A Delsarte–Yudin test of the tensor product of simplices with 6 and 6 vertices as a ground state of 1/r² on S²⁴

N = 36 classical particles lie on the unit sphere in ℝ²⁵, and r is the chord between two. The energy E sums 1/r² over all 630 pairs, and E₀ is its minimum. The candidate is the tensor products of unit vectors to the vertices of regular simplices of 6 and 6 points.

Bounds are rounded outwards (lower ones down, upper ones up). Unlike other decimals, differences from a bound (also as percentages) use its printed value.

Inner products multiply. Changing a factor contributes −1/5 and −1/5 respectively, in 5 and 5 ways.

With t = x·y = 1 − r²/2, a pair has f(t) = 1/(2 − 2t). The zonal polynomials of S²⁴ are P₁ = t, P₂ = (25t² − 1)/24, P₃ = (9t³ − t)/8, … Decimals are calculated from unrounded values, and then rounded.
t | partners n | f | P₂ | P₃
−1/5 | 10 | 5/12 | 0 | 2/125
1/25 | 25 | 25/48 | −1/25 | −77/15625
So E/N = ½ Σ n f = 275/32. The candidate's structure factors S_k = 1 + Σ n P_k are S₁ = 0, S₂ = 0, S₃ = 648/625, so it's a 2-design. Any configuration's S_k are sums of squares, and for h = Σ c_k P_k,
2E/N = 36c₀ − h(1) + Σ n (f − h) + Σ_(k≥1) c_k S_k.
A bound needs h ≤ f and c₁, c₂, … ≥ 0.

Interpolating f at its own −1/5, −1/5, 1/25, 1/25 gives Newton coefficients 5/12, 25/72, 625/1728, 15625/41472, and h = 2695/5184 + (25325/46656) P₁ + (275/576) P₂ + (15625/46656) P₃. It proves E₀/N ≥ 8.4201, and misses the candidate by (c₃S₃)/2 ≈ 0.174.

In an ideal 2-design, the 35 partners would have Σt = −1, Σt² = 11/25. Radau quadrature puts them at −1 and the root of 425t + 7, that is at −1, −0.0165, with weights 0.43, 34.57. Let h touch f nearby. The divided differences of f at −1, 0, 0 are
order 0: 1/4, 1/2, 1/2
order 1: 1/4, 1/2
order 2: 1/4
Newton's products expand as
t + 1 = 1 + P₁
(t + 1)t = 1/25 + P₁ + (24/25) P₂
So h = 51/100 + (1/2) P₁ + (6/25) P₂. The slack f − h = (1/4)(t + 1)t²/(1 − t) is nonnegative on [−1, 1). Hence E₀/N ≥ (36c₀ − h(1))/2 = (36 × 51/100 − 5/4)/2, and
8.5550 ≤ E₀/N ≤ 8.5938.

These bounds differ by 0.0388, which is 7.0% of the 0.554 saved over random positions. Of the slack, 86.0% comes from t = −1/5 and 14.0% from t = 1/25. The candidate is not a ground state: numerical descent reaches a verified E/N ≤ 8.5764, which is below the candidate's E/N by 0.0174, or 45% of the gap. So 8.5550 ≤ E₀/N ≤ 8.5764.

Lower degrees give 8.506 (degree 1, contacts at −0.029).